BN¹¹⁺ at a bond length of 2, lowest δ state: a short moment bootstrap, with its complete proof

An electron moves around two fixed nuclei on the z axis: A, of charge 7, at z = −1, and B, of charge 5, at z = 1. Its distances are a from A and b from B. E is the lowest level with angular momentum 2 about the z axis. In atomic units, without the constant Coulomb energy between A and B,
  H = −∇²/2 + V, with V = −7/a − 5/b.
A large variational calculation gives a computed E, which guides the searches but is not used in the proofs. The task is to bound E from both sides without a basis set, by a proof that can be checked by hand.

Use the prolate spheroidal coordinates λ = (a + b)/2 and μ = (a − b)/2, and let p = λ² − μ², so that λ ≥ 1, −1 ≤ μ ≤ 1 and V = 2μ/p − 12λ/p. The lowest state is unique and has no nodes beyond those that its symmetry forces, so it is χ times a function of λ and μ, where χ = (x + iy)². As ∇²χ = 0, ∇²(χf) = χΔf, where Δf = ∇²f + 2∇χ·∇f/χ. Then
  |∇λ|² = (λ² − 1)/p, |∇μ|² = (1 − μ²)/p, ∇λ·∇μ = 0, Δλ = 6λ/p, Δμ = −6μ/p.

Let ψ be the lowest state, ⟨X⟩ the mean of X with weight |ψ|², and g = ∇ ln(ψ/χ). For any function f, ⟨f(H − E)⟩ = 0, which after integrating by parts reads
  ⟨f|g|²/2 + f(V − E) − Δf/4⟩ = 0.
For any vector field Y, integrating by parts gives
  ⟨Y·g + div Y/2⟩ = 0,
where div includes the weight |χ|², so that div(h∇v) = ∇h·∇v + hΔv. Here Y and ∇f must stay bounded near the charges, have no jumps, and grow at most like a power, so that no boundary term is left. The bootstrap keeps a few of these identities, forgets that they come from a wave function, and allows any probability distribution of the configuration and of g that satisfies them. The bound is the lowest energy of any allowed distribution. An identity that this distribution already satisfies can't improve it alone. One that it violates may not either, if other distributions tie with it. To prove a bound, add the identities with multipliers, so that f and Y become sums. Completing the square in g gives
  ⟨f(V − E) − Δf/4 + div Y/2 − |Y|²/(2f)⟩ ≤ 0, provided that f ≥ 0.
So if the function in these brackets is nowhere negative with E₀ in place of E, then (E − E₀)⟨f⟩ ≥ 0, and E ≥ E₀. “Proved” means that this was verified rigorously for all configurations by Bernstein subdivision. Proved bounds are rounded outwards, the window comes from the printed bounds, and its percentage is rounded up. Limits are for ε → 0⁺, and a vanishing probability can still add to a mean that is large there. The distributions are rounded, so they meet even the kept identities only to within about 3% of their terms.

Each round scans a list of 18 simple identities for single additions, taking each f with its matching Y. It also looks for groups, by adding all the identities up to some degree and, if they gain, dropping the least useful in turn. It sets aside additions that gain too little, are numerically doubtful, or would bring more than 6 new identities or 11 in all. Of the rest it keeps the one with the largest estimate of ln(old gap/new gap)/(n + 1), even if another has a better bound. Here n is the number of identities added, and the gap is to the computed E. Any other additions shown are picked afterwards, and only if their bounds are worse and don't nearly tie. The tests on the distributions also come afterwards, and play no part in the choice.

Start with (1) and (2):
  (1) f = 1: ⟨|g|²⟩/2 + 2⟨μ/p⟩ − 12⟨λ/p⟩ − E = 0.
  (2) Y = ∇λ: ⟨∇λ·g⟩ + 3⟨λ/p⟩ = 0.
With f = 1 and Y = 4.67∇λ, E ≥ −11 is proved.
The allowed distribution with the lowest energy is about this one (computed), which no wave function has:
  probability 1 at λ = 1/ε + 1, μ = 0 (far away, in the midplane), with g = −4.67∇λ
  probability 3.1ε at λ = 1, μ = ε − 1 (at A), with g = −4.67∇λ

Round 1. Some of the candidate identities, tested on this distribution with E = −11:
  (3) Y = μ²∇μ: ⟨μ²∇μ·g⟩ + ⟨μ/p⟩ − 4⟨μ³/p⟩ = 0.
    Here the left side is 0 − 1.55 + 6.20 ≈ 4.65.
  (4) Y = ∇μ: ⟨∇μ·g⟩ − 3⟨μ/p⟩ = 0.
    Here the left side is 0 + 4.65 ≈ 4.65.
  (5) Y = λ∇μ: ⟨λ∇μ·g⟩ − 3⟨λμ/p⟩ = 0.
    Here the left side is 0 + 4.65 ≈ 4.65.
  (6) Y = μ∇μ: ⟨μ∇μ·g⟩ + ⟨1/p⟩/2 − 7⟨μ²/p⟩/2 = 0.
    Here the left side is 0 + 0.78 − 5.43 ≈ −4.65.
  (7) Y = μ²∇λ: ⟨μ²∇λ·g⟩ + 3⟨λμ²/p⟩ = 0.
    Here the left side is 0 + 4.65 ≈ 4.65.
Adding identities to those kept so far would give (computed):
  (3): E ≥ −8.0
  (4): E ≥ −8.0
  (5): E ≥ −8.7
  (6): E ≥ −5.4
  (7): no gain (meaning under about 1% of what is left to gain)
Keep (6). With f = 1 and Y = 3∇λ − 2.4μ∇μ, E ≥ −5.41 is proved.
The allowed distribution with the lowest energy is about this one (computed), which no wave function has:
  probability 1 at λ = 1.62, μ = −0.53 (1.1 from A), with g = −3∇λ − 1.27∇μ

Round 2. Some of the candidate identities, tested on this distribution with E = −5.41:
  (4) as above.
    Here the left side is −0.390 + 0.678 ≈ 0.288.
  (5) as above.
    Here the left side is −0.63 + 1.10 ≈ 0.47.
  (7) as above.
    Here the left side is −0.584 + 0.583 ≈ −0.001.
Adding identities to those kept so far would give (computed):
  (4): E ≥ −5.18
  (5): E ≥ −5.19
  (7): no gain
Keep (4). With f = 1 and Y = 2.9∇λ + (0.9 − 1.49μ)∇μ, E ≥ −5.179 is proved.
The allowed distribution with the lowest energy is about this one (computed), which no wave function has:
  probability 0.945 at λ = 1.65, μ = −0.49 (1.2 from A), with g = −2.9∇λ − 1.63∇μ
  probability 0.055 at λ = 1.64, μ = 1 (on the axis, 0.64 from B), with g = −2.9∇λ + 0.59∇μ

Round 3. Some of the candidate identities, tested on this distribution with E = −5.179:
  (8) f = μ: ⟨μ|g|²⟩/2 + 3⟨μ/p⟩/2 − 12⟨λμ/p⟩ + 2⟨μ²/p⟩ − E⟨μ⟩ = 0.
    Here the left side is −1.31 − 0.23 + 3.05 + 0.25 − 2.11 ≈ −0.35.
  (9) Y = μ∇λ: ⟨μ∇λ·g⟩ + 3⟨λμ/p⟩ = 0.
    Here the left side is 0.772 − 0.763 ≈ 0.009.
  (10) f = λ: ⟨λ|g|²⟩/2 − 3⟨λ/p⟩/2 − 12⟨λ²/p⟩ + 2⟨λμ/p⟩ − E⟨λ⟩ = 0.
    Here the left side is 5.6 − 1.0 − 13.5 − 0.5 + 8.5 ≈ −0.9.
  (11) Y = λ∇λ: ⟨λ∇λ·g⟩ + 7⟨λ²/p⟩/2 − ⟨1/p⟩/2 = 0.
    Here the left side is −3.40 + 3.93 − 0.21 ≈ 0.32.
  (3) as above.
    Here the left side is −0.113 − 0.154 + 0.049 ≈ −0.218.
Adding identities to those kept so far would give (computed):
  (8) and (9): E ≥ −5.118
  (9): no gain
  (10) and (11): E ≥ −5.156
  (3): E ≥ −5.106
Keep (3). The optimum is near f = 1 and Y = 2.85∇λ + (0.976 − 1.44μ − 0.448μ²)∇μ.
The search goes on, and adds identities in two more rounds. A short proof is then sought for each round in turn, from the last back, and this is the latest round that gives one. The best bound proved along the way, by Bernstein subdivision, is E ≥ −5.0588, with f = 1 − 0.036λ + 0.009λ² and Y = (2.45584 + 0.22λ − 0.028λ²)∇λ + (0.9495 − 0.006λ − 1.3782μ − 0.43μ²)∇μ.

No short proof is found for E₀ = −5.11, so settle for E₀ = −5.13. Try larger and larger scales for the multipliers, rounding them to whole numbers one at a time and optimizing the rest again. The shortest proof found has f = 25 and Y = 71∇λ + (24 − 36μ − 11μ²)∇μ. Then
  Δf = 0
  div Y = −2(18 − 213λ + 83μ − 126μ² − 44μ³)/p
  |Y|² = 5041(λ² − 1)/p + (1 − μ²)(24 − 36μ − 11μ²)²/p
  U = f(V − E₀) − Δf/4 + div Y/2 = 0.25(513p − 4(18 + 87λ + 33μ − 126μ² − 44μ³))/p
No term of f is negative, so it remains to show that 2fU ≥ |Y|². Multiply by D = 2(λ² − μ²), which is positive:
  2DU = −72 − 348λ − 132μ + 513λ² − 9μ² + 176μ³
  D|Y|² = −8930 − 3456μ + 10082λ² + 384μ² + 5040μ³ − 1294μ⁴ − 1584μ⁵ − 242μ⁶
  N = D(2fU − |Y|²) = 7130 − 8700λ + 156μ + 2743λ² − 609μ² − 640μ³ + 1294μ⁴ + 1584μ⁵ + 242μ⁶
N/(Df²) is lowest near λ = 1.6, μ = −1, so try simple squares, including some that are small there, along with factors that can't be negative in any configuration, and choose among them by linear programming:
  N = 109(8 − 5λ)² + 100(1 + μ)(1 − 3μ²)² + 10(1 + μ)²(1 − 3μ²)² + 2(19 + 9λ)(λ − 1) + 4(1 + μ)(9 + 106μ⁴) + (1 − μ²)²(46 + 113μ²) + 20μ²(1 + μ)⁴ + 19μ⁶
In the final forms, every term is a product of squares and of factors that are nonnegative in the allowed ranges, so N ≥ 0 everywhere, and E ≥ −5.13.

For an upper bound, try ψ = χP exp(−S), with S = αλ and P a polynomial. With the parameters optimized (computed), a constant polynomial gives −4.8689. Add up to three more terms, one at a time, for as long as each closes at least 5% of the gap to the computed E and leaves the working short.
For the first of them, 10 candidates are tried. The best, and a few of those that do clearly worse, would give:
  λ³: −4.8696
  μ⁴: −4.9020
  λμ²: −4.9091
  λ²μ²: −4.8992
  μ: −4.9648
Keep μ.
The other nine are tried for the next term, and are listed in the same way:
  λμ²: −5.0336
  μ⁴: −5.0217
  μ²: −5.0390
Keep μ².
The other eight are tried for the next term, and are listed in the same way:
  λ²: −5.0391
  λ²μ²: −5.0390
  λμ: −5.0390
  μ³: −5.0490
  μ⁴: −5.0398
Keep μ³.

Take S = 20λ/7 and P = 6 − 6μ + 9μ² − 5μ³. By the variational principle E ≤ ⟨WP² + |∇P|²/2⟩/⟨P²⟩, where ⟨X⟩ is now the mean of X with weight |χ|² exp(−2S). Here
  W = V + ΔS/2 − |∇S|²/2 = 2(100 − 84λ + 49μ − 100λ²)/(49p)
  P² = 36 − 72μ + 144μ² − 168μ³ + 141μ⁴ − 90μ⁵ + 25μ⁶
  |∇P|²/2 = 9(4 − 24μ + 52μ² − 36μ³ − 31μ⁴ + 60μ⁵ − 25μ⁶)/(2p)
The volume element times |χ|² is proportional to (1 − μ²)²(λ² − 1)²(λ² − μ²), with μ from −1 to 1 and λ from 1 to ∞. Every integrand is then a polynomial times exp(−kλ), and the integrals Aₙ of λⁿ exp(−kλ) obey Aₙ = A₀ + nAₙ₋₁/k.
With the exact means, ⟨P²⟩ ≈ 61.3749 and ⟨WP² + |∇P|²/2⟩ ≈ −309.879, which proves E ≤ −5.0489.

Together, −5.13 ≤ E ≤ −5.0489, a window of 0.0811. The continuum for this symmetry starts at 0, so the state is bound, and the window is at most 1.7% of its binding energy.